Frustrating spins 1 on an edge-capped square

All 5 sites have spin s = 1. H = Σ J Sᵢ·Sⱼ over 6 bonds:
J = 3 on 1–4, 2–3
J = 2 on 1–5, 2–5
J = x on 1–2, 3–4
As x rises from 0, bound the first point x* at which the ground state's total spin changes.

Bounds are rounded outwards (lower ones down, upper ones up), and the intercepts and slopes of the states' lines are rounded up. Percentages come from the printed bounds.

Write H = A + xB. For x ≤ 0, Lieb–Mattis applies to the sublattices {1,2} and {3,4,5}, of spins 2×1 = 2 and 3×1 = 3, so S = 1. Let E be the lowest energy with S = 1, and F that of the other 5 sectors. Certified diagonalization (<0.1 s) gives, at x = 0:
S | multiplets | energy ≥ | slope ⟨B⟩ ≤
0 | 6 | −13.187 | −0.834
1 | 15 | −14.965 | 1.164
2 | 15 | −11.013 | 1.558
3 | 10 | −5.653 | 1.529
4 | 4 | 1.550 | 2.001
The one sector left out has energy ≥ 9.999.

Split B into solvable pieces:
  S₁·S₂ ≥ −1×(1 + 1) = −2
  S₃·S₄ ≥ −1×(1 + 1) = −2
So B ≥ −2 − 2 = −4. By Weyl, F ≥ −13.187 − 4x while E's state at x = 0 gives E ≤ −14.964 + 1.164x, so x* ≥ 1.777/5.164 ≥ 0.344.

E and F are concave, so they lie above their chords and below their states' lines ⟨A⟩ + x⟨B⟩. The spin holds while one of E's lines is under F's chords, and has changed once one of F's lines is under E's chords. A coarse scan first finds the spin changed at x = 2, so start there.
x = 2: E ≥ −15.802 with line −11.498 − 2.151x, and F ≥ −15.828 (S = 0) with line −12.128 − 1.849x.
  −14.964 + 1.164x minus F's chord is −1.777 at 0 and 3.192 at 2, so x* ≥ 2×1.777/4.969 ≥ 0.71.
  −12.128 − 1.849x minus E's chord is 2.837 at 0 and −0.024 at 2, so x* ≤ 2×2.837/2.861 ≤ 1.99.
x = 1: E ≥ −14.439 with line −14.075 − 0.363x, and F ≥ −14.246 (S = 0) with line −12.936 − 1.309x.
  [0, 1] is safe: at worst, at 1, −14.438 < −14.246.
  −14.075 − 0.363x minus F's chord is −0.192 at 1 and 1.027 at 2, so x* ≥ 1 + 1×0.192/1.219 ≥ 1.15.
  −12.128 − 1.849x minus E's chord is 0.462 at 1 and −0.024 at 2, so x* ≤ 1 + 1×0.462/0.486 ≤ 1.96.
x = 1.5: E ≥ −14.893 with line −12.759 − 1.422x, and F ≥ −14.969 (S = 0) with line −12.593 − 1.583x.
  −14.075 − 0.363x minus F's chord is −0.192 at 1 and 0.3495 at 1.5, so x* ≥ 1 + 0.5×0.192/0.5415 ≥ 1.17.
  −12.593 − 1.583x minus E's chord is 0.263 at 1 and −0.0745 at 1.5, so x* ≤ 1 + 0.5×0.263/0.3375 ≤ 1.39.
x = 1.3: E ≥ −14.647 with line −13.317 − 1.022x, and F ≥ −14.663 (S = 0) with line −12.747 − 1.473x.
  −13.317 − 1.022x minus F's chord is −0.093 at 1 and 0.0174 at 1.3, so x* ≥ 1 + 0.3×0.093/0.1104 ≥ 1.252.
  −12.747 − 1.473x minus E's chord is 0.219 at 1 and −0.0149 at 1.3, so x* ≤ 1 + 0.3×0.219/0.2339 ≤ 1.281.
x = 1.27: E ≥ −14.6173 with line −13.3994 − 0.9588x, and F ≥ −14.6191 (S = 0) with line −12.7688 − 1.4568x.
  −13.3994 − 0.9588x minus F's chord is −0.1122 at 1 and 0.002024 at 1.27, so x* ≥ 1 + 0.27×0.1122/0.114224 ≥ 1.2652.
  −12.7688 − 1.4568x minus E's chord is 0.2134 at 1 and −0.001636 at 1.27, so x* ≤ 1 + 0.27×0.2134/0.215036 ≤ 1.2680.

So 1.2652 ≤ x* ≤ 1.2680. The width is 0.22% of the lower end, and Weyl's bound reached 27% of that end. To first order in x, S = 0 would cross at (−13.187 + 14.965)/(1.164 + 0.834) ≈ 0.890. Classical spins start to cant near 0.419. Further diagonalization finds a ground state with S = 0 at x = 1.28 and 2; S = 1 at x = 3, 4, 6, 10 and 20.